The equation of state of the ionic Hubbard model on the two-leg ladder

Spin-½ electrons move on an infinite one-dimensional lattice with sites A, B, C and D in each cell. Each cell's bonds, with the far end's cell offset in brackets, are of two types:
  α (legs): A–C, B–D, C–A(1), D–B(1), with t = 1
  β (rungs): A–B, C–D, with t = 2
Each site has three bonds.

  H = −Σ_bonds t T_ij + Σ_sites [U d_i + ε n_i],

with T_ij = Σ_σ (c†_iσ c_jσ + h.c.), n_i = n_i↑ + n_i↓ and d_i = n_i↑ n_i↓. Here U = 6; ε = −0.5 on A and D; ε = 0.5 on B and C. Let e(n) be the ground-state energy per site at n electrons per site. What do bounds on it prove about the chemical potential, the charge gap at n = 3/4 and phase separation?

Bounds are rounded outwards (lower ones down, upper ones up), and the lines' intercepts down. Percentages come from the printed numbers.

Lower bounds come from Anderson's argument. In a symmetry-averaged state equivalent terms have equal means, so one cell of H − μ Σ n_i has the same mean as any cluster operator h with the same total coefficient for each type of term. That mean is at least the lowest level of h over all particle numbers. The equivalent sites are A ~ D and B ~ C. The coefficients are optimized on the sites A0 B0 C0 D0, and then on A0 B0 C0 D0 A1 B1 C1 D1, there with T_ij and S_i·S_j allowed on further pairs (S_i the spin at i), in 6 s a point. Sites are named by position, so B1 is site B of cell 1. Upper bounds are from matrix-product states of bond dimension up to 56. The gap between the two is given relative to the energy that the upper bound gains over uncorrelated sites, filled at random so as to minimize just the on-site terms.

At n = 3/4, with sites numbered from 1 as listed, the coefficients on four sites, at μ = 0.82, round to
  h = −4(T_13 + T_24)/2 − 4(T_12 + T_34)/2 + 12(d_1 + d_4)/2 + 12(d_2 + d_3)/2 − 2.64(n_1 + n_4)/2 − 0.64(n_2 + n_3)/2.
With 0, 1, 2, … electrons the lowest levels are about 0.00, −4.85, −8.716, −8.716, −8.16, −4.36, 0.004, 8.23, 17.44. The proved minimum gives e ≥ [−8.7161 + 0.82 × 3]/4 ≥ −1.565. A separate certificate, not shown, has less rounded coefficients, and its own minimum over all particle numbers gives −1.564.

The table's other lower bounds, including all those on 8 sites, come from separate certificates that are not shown. Unless stated otherwise, what follows uses the better lower bound in each row. Each certificate holds at every density, as a line of slope μ below e(n).
n | lower bound, 4 sites | lower bound, 8 sites | upper bound | uncorrelated sites | gap | the better bound's line
1/8 | −0.504 | −0.504 | −0.487 | −0.063 | 4.0% | −0.001 − 4.031n
1/4 | −1.008 | −0.956 | −0.906 | −0.125 | 6.4% | −0.109 − 3.391n
1/2 | −1.770 | −1.487 | −1.420 | −0.250 | 5.7% | −0.993 − 0.989n
3/4 | −1.564 | −1.456 | −1.406 | −0.125 | 3.9% | −2.302 + 1.128n
1 | −1.220 | −1.074 | −1.063 | 0 | 1.0% | −4.265 + 3.191n
5/4 | −0.064 | 0.044 | 0.094 | 1.375 | 3.9% | −6.071 + 4.892n
3/2 | 1.230 | 1.513 | 1.580 | 2.750 | 5.7% | −9.313 + 7.217n
13/8 | 2.361 | 2.483 | 2.527 | 3.563 | 4.2% | −10.763 + 8.151n
7/4 | 3.492 | 3.544 | 3.594 | 4.375 | 6.4% | −12.983 + 9.444n
Exactly, e(0) = 0 and e(2) = 6.

Since e is convex, its slopes on either side of n lie between those of any chords to a lower and a higher density. The best chords give:
  n = 1/8: μ ≥ (−0.504 − 0)/0.125 ≥ −4.04 and μ ≤ (−0.906 + 0.504)/0.125 ≤ −3.21
  n = 1/4: μ ≥ (−0.956 + 0.487)/0.125 ≥ −3.76 and μ ≤ (−1.420 + 0.956)/0.25 ≤ −1.85
  n = 1/2: μ ≥ (−1.487 + 0.906)/0.25 ≥ −2.33 and μ ≤ (−1.406 + 1.487)/0.25 ≤ 0.33
  n = 3/4: μ ≥ (−1.456 + 1.420)/0.25 ≥ −0.15 and μ ≤ (−1.063 + 1.456)/0.25 ≤ 1.58
  n = 1: μ ≥ (−1.074 + 1.406)/0.25 ≥ 1.32 and μ ≤ (0.094 + 1.074)/0.25 ≤ 4.68
  n = 5/4: μ ≥ (0.044 + 1.063)/0.25 ≥ 4.42 and μ ≤ (1.580 − 0.044)/0.25 ≤ 6.15
  n = 3/2: μ ≥ (1.513 − 0.094)/0.25 ≥ 5.67 and μ ≤ (2.527 − 1.513)/0.125 ≤ 8.12
  n = 13/8: μ ≥ (2.483 − 1.580)/0.125 ≥ 7.22 and μ ≤ (3.594 − 2.483)/0.125 ≤ 8.89
  n = 7/4: μ ≥ (3.544 − 2.527)/0.125 ≥ 8.13 and μ ≤ (6 − 3.544)/0.25 ≤ 9.83
The charge gap at n = 3/4, the jump of the slope, is at most 1.58 + 0.15 = 1.73. Chords cannot show that it is positive.

If two densities coexist, e is linear between them. That rules out these pairs, and any that enclose them:
  0 and 1/4: mixed with weights 1/2 and 1/2, they have energy at least −0.478, but e(1/8) ≤ −0.487;
  1/8 and 1/2: mixed with weights 2/3 and 1/3, they have energy at least −0.832, but e(1/4) ≤ −0.906;
  1/4 and 3/4: mixed with weights 1/2 and 1/2, they have energy at least −1.206, but e(1/2) ≤ −1.420;
  1/2 and 1: mixed with weights 1/2 and 1/2, they have energy at least −1.281, but e(3/4) ≤ −1.406;
  3/4 and 5/4: mixed with weights 1/2 and 1/2, they have energy at least −0.706, but e(1) ≤ −1.063;
  1 and 3/2: mixed with weights 1/2 and 1/2, they have energy at least 0.219, but e(5/4) ≤ 0.094;
  5/4 and 13/8: mixed with weights 1/3 and 2/3, they have energy at least 1.670, but e(3/2) ≤ 1.580;
  3/2 and 7/4: mixed with weights 1/2 and 1/2, they have energy at least 2.528, but e(13/8) ≤ 2.527;
  13/8 and 2: mixed with weights 2/3 and 1/3, they have energy at least 3.655, but e(7/4) ≤ 3.594.

At a given μ the density minimizes e − μn. A line a + sn and a trial value Φ of e − μn then require a + (s − μ)n ≤ Φ.
  At μ = −1.5 the state with n = 1/2 reaches −0.670, so n ≥ (−0.670 + 0.109)/(−3.391 + 1.5) ≥ 0.29 and n ≤ (−0.670 + 2.302)/(1.128 + 1.5) ≤ 0.63.
  At μ = 1.5 the state with n = 1 reaches −2.563, so n ≥ (−2.563 + 2.302)/(1.128 − 1.5) ≥ 0.70 and n ≤ (−2.563 + 4.265)/(3.191 − 1.5) ≤ 1.01.
  At μ = 4 the state with n = 1 reaches −5.063, so n ≥ (−5.063 + 4.265)/(3.191 − 4) ≥ 0.98 and n ≤ (−5.063 + 6.071)/(4.892 − 4) ≤ 1.14.
  At μ = 6.5 the state with n = 3/2 reaches −8.170, so n ≥ (−8.170 + 6.071)/(4.892 − 6.5) ≥ 1.30 and n ≤ (−8.170 + 10.763)/(8.151 − 6.5) ≤ 1.58.